Quenched free energy of a disordered Widom–Rowlinson chain

Two species share an infinite chain, one particle to a site, and unlike ones may not be neighbours. A step adds a site, with weight u or v for a particle of the first or second species, or w if it is empty. Steps are independently of type A with (u, w) = (4, 4) or B with (u, w) = (3, 6), equally likely, and v = 2 throughout. Bound γ = lim ⟨ln Z⟩/N = −βf per step.

Bounds are rounded outwards (lower ones down, upper ones up), as are the least and greatest ratios below. Gaps come from the printed numbers.

The state is the last site: empty, first or second species. From the old state (row) to the new (column), the transfer matrices are A = [4 4 2; 4 4 0; 4 0 2] and B = [6 3 2; 6 3 0; 6 0 2].

By Jensen, averaging Z itself bounds γ from above: (1/2)A + (1/2)B = [10 7 4; 10 7 0; 10 0 4]/2 has the characteristic polynomial 2λ³ − 21λ² + 14λ + 70 and top eigenvalue 9.3512, so γ ≤ 2.2356. Multiplying each type's matrix by some c > 0 only adds ⟨ln c⟩ to γ, but can improve this annealed bound (Morita). Annealing shifts the types' frequencies to 0.463 and 0.537, and c = (7, 6) counters that. It gives [32 23 13; 32 23 0; 32 0 13], with eigenvalue 60.4325, and subtracting (1/2) ln 7 + (1/2) ln 6 leaves γ ≤ 2.2327. Such weights on runs of 2, 3 and 4 steps give 2.2326884, 2.2326880 and 2.2326880. From below, ln Z is convex in the entries' logarithms, so each entry may be replaced by its geometric mean: [4.899 3.464 2; 4.899 3.464 0; 4.899 0 2] has eigenvalue 9.2108, and γ ≥ 2.2203.

End the product of matrices with the column e = (4, 3, 2), which doesn't change γ. A step M after the k steps W multiplies Z by a weighted mean of the ratios of WMe's components to We's, whatever came earlier. So the mean logarithms of the least and greatest ratio bound γ.
k = 0: Ae = (32, 28, 20): 8 to 10; Be = (37, 33, 28): 37/4 to 14. So (1/2) ln 8 + (1/2) ln(37/4) ≤ γ ≤ (1/2) ln 10 + (1/2) ln 14, or 2.152 ≤ γ ≤ 2.471.
k = 1: AAe = (280, 240, 168): 42/5 to 35/4; ABe = (336, 280, 204): 10 to 21/2; BAe = (316, 276, 232): 58/7 to 316/37; BBe = (377, 321, 278): 107/11 to 377/37. So (1/4) ln(42/5) + (1/4) ln 10 + (1/4) ln(58/7) + (1/4) ln(107/11) ≤ γ ≤ (1/4) ln(35/4) + (1/4) ln(21/2) + (1/4) ln(316/37) + (1/4) ln(377/37), or 2.205 ≤ γ ≤ 2.247.
k = 2: AAAe = (2416, 2080, 1456): 302/35 to 26/3; AABe = (2872, 2464, 1752): 359/35 to 73/7; ABAe = (2832, 2368, 1728): 59/7 to 144/17; ABBe = (3348, 2792, 2064): 279/28 to 172/17; BAAe = (2736, 2400, 2016): 684/79 to 200/23; BABe = (3264, 2856, 2424): 816/79 to 303/29; BBAe = (3188, 2724, 2360): 8.456 to 8.490; BBBe = (3781, 3225, 2818): 10.029 to 10.137. The unrounded ratios give 2.2309 ≤ γ ≤ 2.2399.
k = 3: AAAAe = (20896, 17984, 12576): 786/91 to 8.650; AAABe = (24848, 21344, 14992): 667/65 to 937/91; AABAe = (24256, 20800, 14784): 616/73 to 8.446; AABBe = (28688, 24560, 17520): 9.967 to 10; ABAAe = (24576, 20544, 14976): 26/3 to 512/59; ABABe = (29328, 24480, 17904): 765/74 to 373/36; ABBAe = (28368, 23648, 17472): 364/43 to 788/93; ABBBe = (33660, 28024, 20760): 10.037 to 865/86; BAAAe = (23648, 20736, 17408): 544/63 to 8.644; BAABe = (28128, 24624, 20736): 513/50 to 72/7; BABAe = (27552, 24096, 20448): 852/101 to 287/34; BABBe = (32592, 28464, 24216): 9.966 to 9.991; BBAAe = (27648, 23616, 20448): 8.664 to 8.673; BBABe = (33000, 28152, 24432): 10.334 to 10.353; BBBAe = (32020, 27300, 23848): 8.462 to 8.469; BBBBe = (37997, 32361, 28322): 10.034 to 10.051. The unrounded ratios give 2.2316 ≤ γ ≤ 2.2334.

Gaps are relative to the plain annealed bound's excess over the last row's midpoint, 0.0029.
k | sequences | γ ≥ | γ ≤ | gap | time
3 | 16 | 2.2316 | 2.2334 | 62% | <0.01 s
4 | 32 | 2.23257 | 2.23305 | 17% | <0.01 s
5 | 64 | 2.23263 | 2.23276 | 4.5% | <0.01 s
6 | 128 | 2.232676 | 2.232711 | 1.2% | <0.01 s
7 | 256 | 2.2326842 | 2.2326936 | 0.32% | <0.01 s
8 | 512 | 2.2326870 | 2.2326897 | 0.093% | <0.01 s
10 | 2,048 | 2.23268788 | 2.23268810 | 0.0076% | 0.01 s

The periodic chain AB = [60 24 12; 48 24 8; 36 12 12] grows at 2.2350 per step, above γ. Long pure stretches, with eigenvalues 8.6468 and 10.0460, give 2.2322, below γ.